One electron on the bare nuclei of C₂H₅BO₃ (SMILES OB(O)C1CO1)

The 11 nuclei of C₂H₅BO₃ are fixed by this idealized Z-matrix, in bohr and degrees:
O1
B2 O1 2.75
O3 B2 2.75 O1 120
C4 B2 3 O1 120 O3 180
C5 C4 2.8 B2 117 O1 −125
O6 C5 2.65 C4 58 B2 100
H7 O1 1.85 B2 105 O3 90
H8 O3 1.85 B2 105 O1 90
H9 C4 2.1 B2 122 O1 70
H10 C5 2.1 C4 116 O6 100
H11 C5 2.1 C4 118 O6 −100
One nonrelativistic electron in ℝ³ has H = −½Δ − Σ Zᵢ/rᵢ in atomic units. We enclose the deepest levels of this ion, C₂H₅BO₃⁴⁵⁺.

Bounds are rounded outwards (lower ones down, upper ones up). Percentages come from the printed numbers.

Near a nucleus Z, the other 10 attract by Φ + U₁ + U₂ + …, where the multipole Uₗ has the angular mean square (Mₗrˡ)²/(2l+1), so M₁ is the field. Its 1s level should be near e = −Z²/2 − Φ. Distances are shown rounded, but all sums use them unrounded.
O1: Φ = 5/2.75 + 8/4.76 + 6/4.98 + 6/7.11 + 8/5.89 + 1/1.85 + 1/5.48 + 1/6.005 + 1/8.96 + 1/7.39 ≈ 8.041, so e ≈ −40.041. The fields, 0.66 from B2, 0.35 from O3, 0.29 from H7, 0.24 from C4 and 6 more, combine to M₁ = 1.43; M₂ = 0.302 and M₃ = 0.153.
B2: Φ = 2×8/2.75 + 6/3 + 6/4.95 + 8/4.68 + 2×1/3.69 + 1/4.48 + 1/6.78 + 1/5.21 ≈ 11.846, so e ≈ −24.346. The fields, 1.1 from O1, 1.1 from O3, 0.67 from C4, 0.37 from O6 and 6 more, combine to M₁ = 0.320; M₂ = 0.543 and M₃ = 0.299.
O3: Φ = 8/4.76 + 5/2.75 + 6/4.98 + 6/6.08 + 8/6.79 + 1/5.48 + 1/1.85 + 1/6.47 + 1/7.84 + 1/5.63 ≈ 8.050, so e ≈ −40.050. The fields, 0.66 from B2, 0.35 from O1, 0.29 from H8, 0.24 from C4 and 6 more, combine to M₁ = 1.47; M₂ = 0.290 and M₃ = 0.150.
C4: Φ = 2×8/4.98 + 5/3 + 6/2.8 + 8/2.65 + 2×1/5.68 + 1/2.1 + 1/4.17 + 1/4.22 ≈ 11.351, so e ≈ −29.351. The fields, 1.1 from O6, 0.77 from C5, 0.56 from B2, 0.32 from O1 and 6 more, combine to M₁ = 1.40; M₂ = 0.418 and M₃ = 0.251.
C5: Φ = 8/7.11 + 5/4.95 + 8/6.08 + 6/2.8 + 8/2.65 + 1/8.20 + 1/6.05 + 1/4.24 + 2×1/2.1 ≈ 10.089, so e ≈ −28.089. The fields, 1.1 from O6, 0.77 from C4, 0.23 from H10, 0.23 from H11 and 6 more, combine to M₁ = 1.88; M₂ = 0.439 and M₃ = 0.227.
O6: Φ = 8/5.89 + 5/4.68 + 8/6.79 + 2×6/2.65 + 1/7.02 + 1/6.89 + 1/3.86 + 1/3.94 + 1/3.96 ≈ 9.191, so e ≈ −41.191. The fields, 0.86 from C4, 0.85 from C5, 0.23 from O1, 0.23 from B2 and 6 more, combine to M₁ = 1.96; M₂ = 0.415 and M₃ = 0.126.

Cutting space into disjoint balls and their exterior, with Neumann conditions, lowers every level. For a nucleus alone in a ball of radius d, the slopes of hydrogen's regular s and p solutions at Zd give floors, in units of Z²: O (d = 0.7) has its first two levels above −0.503×64 and −0.181×64; C (d = 0.9) has its first two levels above −0.504×36 and −0.183×36; B (d = 0.8) has its first two levels above −0.53×25 and −0.205×25; H (d = 0.5) has no level under −3.056. In O6's ball the others attract by at most Σ Z/(distance − 0.7) ≈ 8/5.19 + 5/3.98 + 8/6.09 + 2×6/1.95 + 1/6.32 + 1/6.19 + 1/3.16 + 1/3.24 + 1/3.26, which rounds up to 11.6. The exterior's potential is harmonic, so it is lowest on some ball's surface. For each ball, here are that attraction, the floors under its first two levels, and the floor under the potential on its surface.
ball | others | first | second | surface
O1, O3 | 9.9 | −42.1 | −21.5 | −21.4
B2 | 15.8 | −29.1 | −21.0 | −22.1
C4 | 16.0 | −34.2 | −22.6 | −22.7
C5 | 14.1 | −32.3 | −20.7 | −20.8
O6 | 11.6 | −43.8 | −23.2 | −23.1
H8 (the worst H) | 13.3 | −16.4 | – | −15.3
So at most 6 levels lie under ρ = −23.2, set by O6's second level, and the ground energy is at least −43.8, against −1058 for the united atom.

With that count, Temple's lower bound lies about σ²/(−23.2 − e) under the energy of a trial function with variance σ². A plain 1s has σ² ≈ M₁²/Z² + 9M₂²/2Z⁴ + 45M₃²/Z⁶. The factor 1 + Σ Uₗ(1/(lZ²) + r/((l+1)Z)), over l ≤ L, cancels those multipoles and gains about 9M₁²/4Z⁴ + 15M₂²/2Z⁶ + 525M₃²/8Z⁸.
O1: σ² ≈ 1.43²/64 + 0.302²/910 + 0.153²/5825 ≈ 0.032, and with every remainder bounded it is at most 0.033, costing 0.033/16.8 = 0.0020. Polarizing gains 0.0011 + 2.6×10⁻⁶ + 9.2×10⁻⁸, and leaves σ² ≤ 0.00015, 1.6×10⁻⁵, 1.1×10⁻⁵ for L = 1, 2, 3.
B2: σ² ≈ 0.320²/25 + 0.543²/139 + 0.299²/347 ≈ 0.0065, and with every remainder bounded it is at most 0.0068, costing 0.0068/1.15 = 0.0059. Polarizing gains 0.00037 + 0.00014 + 1.5×10⁻⁵, and leaves σ² ≤ 0.0026, 0.00037, 5.0×10⁻⁵ for L = 1, 2, 3.
O3: σ² ≈ 1.47²/64 + 0.290²/910 + 0.150²/5825 ≈ 0.034, and with every remainder bounded it is at most 0.035, costing 0.035/16.9 = 0.0021. Polarizing gains 0.0012 + 2.4×10⁻⁶ + 8.8×10⁻⁸, and leaves σ² ≤ 0.00015, 1.7×10⁻⁵, 1.2×10⁻⁵ for L = 1, 2, 3.
C4: σ² ≈ 1.40²/36 + 0.418²/288 + 0.251²/1037 ≈ 0.055, and with every remainder bounded it is at most 0.056, costing 0.056/6.15 = 0.0091. Polarizing gains 0.0034 + 2.8×10⁻⁵ + 2.5×10⁻⁶, and leaves σ² ≤ 0.00089, 0.00020, 0.00011 for L = 1, 2, 3.
C5: σ² ≈ 1.88²/36 + 0.439²/288 + 0.227²/1037 ≈ 0.099, and with every remainder bounded it is at most 0.100, costing 0.100/4.89 = 0.020. Polarizing gains 0.0061 + 3.1×10⁻⁵ + 2.0×10⁻⁶, and leaves σ² ≤ 0.0017, 0.00042, 0.00035 for L = 1, 2, 3.
O6: σ² ≈ 1.96²/64 + 0.415²/910 + 0.126²/5825 ≈ 0.060, and with every remainder bounded it is at most 0.061, costing 0.061/18.0 = 0.0034. Polarizing gains 0.0021 + 4.9×10⁻⁶ + 6.2×10⁻⁸, and leaves σ² ≤ 0.00032, 3.8×10⁻⁵, 3.4×10⁻⁵ for L = 1, 2, 3.

Lehmann's method treats the 6 functions together: if (H−λ)(H−ρ) is negative on the span of m of them, m levels lie between λ and ρ. Terms between sites are bounded by Cauchy–Schwarz. This and Ritz's upper bounds take 0.9 s of interval arithmetic. The table has each level's enclosure without polarization, its widths before rounding as L grows, and the best enclosure.
level | near | L=0 | widths at L=1, 2, 3 | best | width/Φ
1 | O6 | [−41.1942, −41.1907] | 2×10⁻⁵, 2×10⁻⁶, 2×10⁻⁶ | [−41.192888, −41.192886] | 2×10⁻⁵%
2 | O3 | [−40.0521, −40.0500] | 8×10⁻⁶, 9×10⁻⁷, 6×10⁻⁷ | [−40.0512185, −40.0512178] | 9×10⁻⁶%
3 | O1 | [−40.0427, −40.0407] | 9×10⁻⁶, 8×10⁻⁷, 5×10⁻⁷ | [−40.0418694, −40.0418687] | 9×10⁻⁶%
4 | C4 | [−29.3597, −29.3506] | 0.0001, 3×10⁻⁵, 2×10⁻⁵ | [−29.35407, −29.35405] | 0.0002%
5 | C5 | [−28.110, −28.088] | 0.0003, 8×10⁻⁵, 6×10⁻⁵ | [−28.09493, −28.09485] | 0.0008%
6 | B2 | [−24.3515, −24.3455] | 0.002, 0.0003, 5×10⁻⁵ | [−24.34610, −24.34604] | 0.0005%

The O levels spread over at least 1.15, from O6 up to O1. The C levels spread over at least 1.25, from C4 up to C5. To more digits C5's e is in [−28.0886364, −28.0886363], so level 5 lies between 0.00621 and 0.00630 below it. The balls' −43.8 was 6.3% too low.